Barta's bound for the Heisenberg model on an 8-site fragment of the square lattice

For 8 spins 1/2, H = Σ Sᵢ·Sⱼ over 9 bonds: 1–2, 1–6, 2–3, 2–7, 3–4, 3–8, 5–6, 6–7, 7–8. Bound the lowest energy E with total Sᶻ = 0, and the step from E to the lowest energy with Sᶻ = 1.

Bounds are rounded outwards (lower ones down, upper ones up) unless marked “about”. Errors and the step's range come from the printed bounds.

Rotating the sublattice {1,3,5,7} by π about z (Marshall) makes every exchange element −1/2, so E ≥ min Hψ/ψ for any ψ > 0 on the 70 configurations with 4 spins down. By Lieb–Mattis the ground state has spin (4 − 4)/2 = 0, so E is its energy. If a counts antiparallel bonds, ψ = 1 has Hψ/ψ = 2.25 − a. As a is at most 9 and averages 9×2×4×4/(8×7) = 36/7, −6.75 ≤ E ≤ −2.892.

Take ψ = tᵃ with t = 1.32. Exchanging an antiparallel bond's spins adds −½t^(the change in a) to the diagonal energy. The worst configuration at each a:
a | configurations | down spins of the worst | Hψ/ψ
9 | 2 | {1,3,5,7} | −2.25 − ½(2t⁻² + 4t⁻³ + 3t⁻⁴) ≥ −4.188
7 | 6 | {1,4,5,7} | −1.25 − ½(t² + 2t⁻¹ + 2t⁻² + t⁻³ + t⁻⁴) ≥ −3.835
6 | 20 | {2,3,5,7} | −0.75 − ½(t³ + 3 + 2t⁻¹) ≥ −4.158
5 | 22 | {1,2,3,5} | −0.25 − ½(t⁴ + 2t + 2) ≥ −4.088
4 | 10 | {2,3,4,5} | 0.25 − ½(t³ + 2t² + t) ≥ −3.303
3 | 10 | {1,2,3,4} | 0.75 − ½(t⁴ + 2t³) ≥ −3.068
So E ≥ −4.188. Raising t worsens the row a = 6, and lowering it a = 9. Numerically, those values of a hold 32% and 35% of the true state's weight.

For comparison, H is the sum of the stars of 1, 2 and 3 bonds around {1,3,5,7}, with the minima −(1 + 2)/4, −(2 + 2)/4 and −(3 + 2)/4, so E ≥ −0.75 − 1 − 2×1.25 = −4.25.

The eigenvector certifies −3.75111 ≤ E ≤ −3.75110. Barta's and Rayleigh's bounds, each optimized, with parameters counted after symmetry and errors relative to that upper end:
  tᵃ (1 parameter): −4.168 (11%) and −3.644 (2.9%)
  a factor per bond (5 parameters): −3.933 (4.8%) and −3.715 (0.96%)
  + pairs at distance 2 (10 parameters): −3.872 (3.2%) and −3.734 (0.46%)
  + all pairs (12 parameters): −3.832 (2.2%) and −3.739 (0.32%)
Rayleigh's best t is about 1.464, and at its unrounded value Barta's bound is about −5.0.

With 3 spins down, such functions give [−3.537, −3.4686]. So by them alone the singlet–triplet gap lies between −3.537 + 3.739 = 0.202 and −3.4686 + 3.832 = 0.3634. That sector's eigenvector certifies [−3.47031, −3.47030], and the two eigenvectors narrow the difference to [0.28079, 0.28081].